A ladder of bounds on the lowest ¹A₁, ³B₁ and ³A₁ levels of He₂H₃⁵⁺ (twisted bow tie, R = 1.5 bohr)

Two electrons move in the continuum around fixed nuclei: the equilateral triangles H(1)–He(1)–He(2) and H(1)–H(2)–H(3), of side R, point in opposite directions from H(1), in perpendicular planes, where R = 1.5. In atomic units Ĥ = h₁ + h₂ + 1/r₁₂, with h = −∇²/2 − 1/r_H(1) − 2/r_He(1) − 2/r_He(2) − 1/r_H(2) − 1/r_H(3). Energies omit the nuclear repulsion, 3·1/1.5 + 2·2/1.5 + 4/1.5 + 4·2/2.806 ≈ 10.184. The point group is C2v, with H(1) at (0, 0, −0.37), He(1) at (0.75, 0, 0.93) and H(2) at (0, 0.75, −1.67) and the others placed by symmetry. In each of the sectors ¹A₁ (totally symmetric), ³B₁ (transforming like x) and ³A₁, the levels are E₀ ≤ E₁ ≤ …, with each multiplet counted once. Enclose E₀.

Bounds are rounded outwards (lower ones and ρ down, upper ones up). Percentage gaps come from the printed numbers.

The simplest bound unites the centres. With the hydrogen-like g_A = −∇²/2 − 7/r_A, h = (1/7)g_H(1) + (2/7)g_He(1) + (2/7)g_He(2) + (1/7)g_H(2) + (1/7)g_H(3), so dropping the repulsion and filling each g's shells gives at least −49 for singlets (1s²) and −30.625 for triplets (1s 2s). The states of h below −1.19 are counted by the eigenvalues above 1 of its Birman–Schwinger kernel. Expanding that in 1925 Sturmians, with a bound on the rest, shows that eigenvalue number 28 is at most 0.979, so there are only 27: 12×a₁ + 6×b₁ + 6×b₂ + 3×a₂. Gaussian orbitals |i⟩ approximate those, and 3×b₁ + 2×b₂ + 5×a₁ + a₂ more allow for correlation. Bounds on their residuals prove h ≥ Σ eᵢ|i⟩⟨i| − 1.19(1 − P), where P projects on all 38. These are the main ones used below, with their radius about the centre of charge, their mean inverse distance from each kind of centre (which shows where they sit) and their e:

orbital | √⟨r²⟩ | ⟨1/r_H(1)⟩ | ⟨1/r_He(1)⟩ | ⟨1/r_H(2)⟩ | e
1a₁ | 1.21 | 0.85 | 1.32 | 0.40 | −5.160
1b₁ | 1.42 | 0.67 | 1.44 | 0.36 | −4.175
2a₁ | 1.39 | 1.24 | 0.66 | 0.77 | −3.840
3a₁ | 1.9 | 0.84 | 0.56 | 0.82 | −2.860
2b₁ | 1.9 | 0.68 | 0.56 | 0.54 | −2.454
4a₁ | 2.2 | 0.55 | 0.60 | 0.39 | −2.328
5a₁ | 2.3 | 0.52 | 0.67 | 0.36 | −2.190
3b₁ | 2.8 | 0.42 | 0.54 | 0.28 | −1.880

¹A₁ has 17·18/2 (a₁⊗a₁) + 9·10/2 (b₁⊗b₁) + 8·9/2 (b₂⊗b₂) + 4·5/2 (a₂⊗a₂) = 244 configurations. ³B₁ has 17·9 (a₁⊗b₁) + 8·4 (b₂⊗a₂) = 185 configurations. ³A₁ has 17·16/2 (a₁⊗a₁) + 9·8/2 (b₁⊗b₁) + 8·7/2 (b₂⊗b₂) + 4·3/2 (a₂⊗a₂) = 206 configurations. Without repulsion a configuration has its bare energy, the sum of its e. A state with an electron outside P is only known to lie above −5.160 − 1.19 = −6.350, a ceiling on every bound from these orbitals. Bazley's projection restores part of the repulsion: by Cauchy–Schwarz, 1/r₁₂ is at least the operator that is (Q r₁₂ Q)⁻¹ on a set Q of configurations and 0 elsewhere, so that replacement lowers every level.

Alone in Q, a configuration is lifted by 1/⟨r₁₂⟩, which is less than its true ⟨1/r₁₂⟩, while the others stay at their bare energies. The lowest few are:

sector | configuration | bare | ⟨r₁₂⟩ | bare + 1/⟨r₁₂⟩ | ⟨1/r₁₂⟩
¹A₁ | (1a₁)² | −5.160 − 5.160 = −10.320 | 1.256 | −9.52 | 1.05
¹A₁ | 1a₁ 2a₁ | −5.160 − 3.840 = −9.000 | 1.754 | −8.43 | 0.763
¹A₁ | (1b₁)² | −4.175 − 4.175 = −8.350 | 1.443 | −7.66 | 1.01
¹A₁ | 1a₁ 3a₁ | −5.160 − 2.860 = −8.020 | 2.240 | −7.57 | 0.638
³B₁ | 1a₁ 1b₁ | −5.160 − 4.175 = −9.335 | 1.690 | −8.74 | 0.666
³B₁ | 1b₁ 2a₁ | −4.175 − 3.840 = −8.015 | 2.079 | −7.53 | 0.550
³B₁ | 1a₁ 2b₁ | −5.160 − 2.454 = −7.614 | 2.280 | −7.18 | 0.512
³B₁ | 1a₁ 3b₁ | −5.160 − 1.880 = −7.040 | 2.587 | −6.65 | 0.462
³A₁ | 1a₁ 2a₁ | −5.160 − 3.840 = −9.000 | 2.025 | −8.51 | 0.565
³A₁ | 1a₁ 3a₁ | −5.160 − 2.860 = −8.020 | 2.341 | −7.59 | 0.516
³A₁ | 1a₁ 4a₁ | −5.160 − 2.328 = −7.488 | 2.233 | −7.04 | 0.528
³A₁ | 1a₁ 5a₁ | −5.160 − 2.190 = −7.350 | 2.148 | −6.88 | 0.553

With Q made of all configurations of the lowest orbitals (42 s in all), each sector's first two levels are bounded as follows:

orbitals | size of Q in ¹A₁ | E₀ ≥ | E₁ ≥ | size of Q in ³B₁ | E₀ ≥ | E₁ ≥ | size of Q in ³A₁ | E₀ ≥ | E₁ ≥
1 | 1 | −9.525 | −9.000 | 0 | −9.335 | −8.015 | 0 | −9.000 | −8.020
2 | 2 | −9.495 | −9.000 | 1 | −8.744 | −8.015 | 0 | −9.000 | −8.020
3 | 4 | −9.485 | −8.411 | 2 | −8.743 | −7.614 | 1 | −8.507 | −8.020
4 | 5 | −9.483 | −8.410 | 2 | −8.743 | −7.614 | 1 | −8.507 | −8.020
6 | 10 | −9.476 | −8.386 | 6 | −8.740 | −7.520 | 4 | −8.485 | −7.567
9 | 21 | −9.458 | −8.380 | 10 | −8.727 | −7.517 | 12 | −8.481 | −7.561
13 | 34 | −9.453 | −8.375 | 21 | −8.721 | −7.511 | 21 | −8.477 | −7.556
27 | 126 | −9.444 | −8.369 | 90 | −8.714 | −7.508 | 99 | −8.473 | −7.541
32 | 175 | −9.436 | −8.363 | 133 | −8.705 | −7.499 | 143 | −8.469 | −7.530
38 | 244 | −9.416 | −8.355 | 185 | −8.694 | −7.496 | 206 | −8.465 | −7.525

For a normalized ψ of K symmetrized correlated Gaussians, λ = ⟨Ĥ⟩ is an upper bound and r = (Ĥ − λ)ψ is the residual. If λ < ρ ≤ E₁, then (Ĥ − E₀)(Ĥ − ρ) ≥ 0, which gives Temple's E₀ ≥ λ − ‖r‖²/(ρ − λ). Even with half its kinetic energy, h is certified to stay above −7.9. So with T the electrons' kinetic energy and any s > 0, Ĥ + c ≥ (T + s)/2 for c = 15.8 + s/2. Dividing the product by Ĥ + c discounts the residual's short wavelengths, and gives the weighted bound E₀ ≥ λ − μ(ρ + c)/(ρ − λ) for a certified μ ≥ 2⟨r|(T + s)⁻¹|r⟩. Both norms are rounded up far enough to cover the rounding of λ.

¹A₁ has ρ = −8.355, s = 2 and c = 16.8:

K | λ | ‖r‖² | μ | Temple's bound | weighted bound | seconds
2 | −9.216 | 7.33 | 0.269 | −17.73 | −11.855 | 0.2
4 | −9.297 | 5.60 | 0.136 | −15.25 | −10.517 | 0.4
8 | −9.339 | 4.35 | 0.0612 | −13.76 | −9.865 | 0.8
16 | −9.362 | 2.25 | 0.0127 | −11.60 | −9.469 | 1.8
32 | −9.3665 | 0.995 | 0.00243 | −10.351 | −9.3868 | 5.2
64 | −9.36734 | 0.494 | 0.000379 | −9.856 | −9.37051 | 16
128 | −9.367459 | 0.226 | 4.54×10⁻⁵ | −9.591 | −9.367838 | 59

In the last row ρ − λ = 1.012459, so the weighted bound subtracts 4.54×10⁻⁵·8.445/1.012459 ≤ 0.000379.

³B₁ has ρ = −7.496, s = 5 and c = 18.3:

K | λ | ‖r‖² | μ | Temple's bound | weighted bound | seconds
2 | −8.545 | 9.42 | 0.198 | −17.53 | −10.585 | 0.2
4 | −8.621 | 6.31 | 0.0777 | −14.23 | −9.368 | 0.4
8 | −8.656 | 4.43 | 0.0280 | −12.48 | −8.917 | 0.9
16 | −8.6686 | 2.10 | 0.00704 | −10.46 | −8.7335 | 2.1
32 | −8.6713 | 1.03 | 0.00111 | −9.548 | −8.6816 | 5.9
64 | −8.67181 | 0.424 | 0.000169 | −9.033 | −8.67337 | 18
128 | −8.671876 | 0.216 | 2.40×10⁻⁵ | −8.856 | −8.672097 | 63

In the last row ρ − λ = 1.175876, so the weighted bound subtracts 2.40×10⁻⁵·10.804/1.175876 ≤ 0.000221.

³A₁ has ρ = −7.525, s = 5 and c = 18.3:

K | λ | ‖r‖² | μ | Temple's bound | weighted bound | seconds
2 | −8.285 | 5.27 | 0.191 | −15.22 | −10.993 | 0.2
4 | −8.370 | 5.01 | 0.128 | −14.30 | −10.003 | 0.4
8 | −8.421 | 2.54 | 0.0413 | −11.26 | −8.918 | 0.8
16 | −8.443 | 1.74 | 0.0124 | −10.34 | −8.589 | 2.2
32 | −8.4487 | 0.945 | 0.00319 | −9.48 | −8.4860 | 4.8
64 | −8.45003 | 0.440 | 0.000411 | −8.926 | −8.45482 | 16
128 | −8.450188 | 0.210 | 7.28×10⁻⁵ | −8.678 | −8.451036 | 58

In the last row ρ − λ = 0.925188, so the weighted bound subtracts 7.28×10⁻⁵·10.775/0.925188 ≤ 0.000848.

Here are the lower bounds together. In brackets is each one's gap to the best upper bound, relative to the ionization energy (the ion's ground energy, from a separate trial function, less this level's upper bound: −5.154 + 9.367 = 4.213 for ¹A₁, −5.154 + 8.671 = 3.517 for ³B₁, −5.154 + 8.450 = 3.296 for ³A₁).

method | ¹A₁ | ³B₁ | ³A₁
united centres | −49 (941%) | −30.625 (624%) | −30.625 (673%)
bare | −10.320 (23%) | −9.335 (19%) | −9.000 (17%)
Bazley, one configuration | −9.525 (3.7%) | −8.744 (2.1%) | −8.507 (1.7%)
Bazley, 38 orbitals | −9.416 (1.2%) | −8.694 (0.63%) | −8.465 (0.45%)
Temple | −9.591 (5.3%) | −8.856 (5.2%) | −8.678 (6.9%)
weighted | −9.367838 (0.0090%) | −8.672097 (0.0063%) | −8.451036 (0.026%)
E₀ ∈ | [−9.367838, −9.367459] | [−8.672097, −8.671876] | [−8.451036, −8.450188]

³B₁ − ¹A₁ is in [0.695362, 0.695962], and the first row whose bound on ³B₁ proves that order is "bare". ³A₁ − ¹A₁ is in [0.916423, 0.917650], and the first row whose bound on ³A₁ proves that order is "bare". Adding at least 10.184 for the centres puts ¹A₁ above 0.816, at least 4.816 above separated ground-state He⁺ + He⁺ + H⁺ + H⁺ + H⁺ (−2 − 2 = −4). Adding at least 10.184 for the centres puts ³B₁ above 1.511, at least 5.511 above separated ground-state He⁺ + He⁺ + H⁺ + H⁺ + H⁺. The lowest triplet is ³B₁, as the same methods give ³A₁ ≥ −8.451036, ³B₂ ≥ −7.580 and ³A₂ ≥ −6.734. The last trial functions have these means, which are not bounds (Σ runs over the electrons, and equivalent centres are averaged):

state | kinetic energy | r₁₂ | 1/r₁₂ | Σ1/r_H(1) | Σ1/r_He(1) | Σ1/r_H(2)
¹A₁ | 3.246 | 1.47 | 0.850 | 1.738 | 2.521 | 0.821
³B₁ | 4.549 | 1.77 | 0.633 | 1.507 | 2.704 | 0.764
³A₁ | 3.143 | 2.19 | 0.516 | 1.973 | 1.919 | 1.230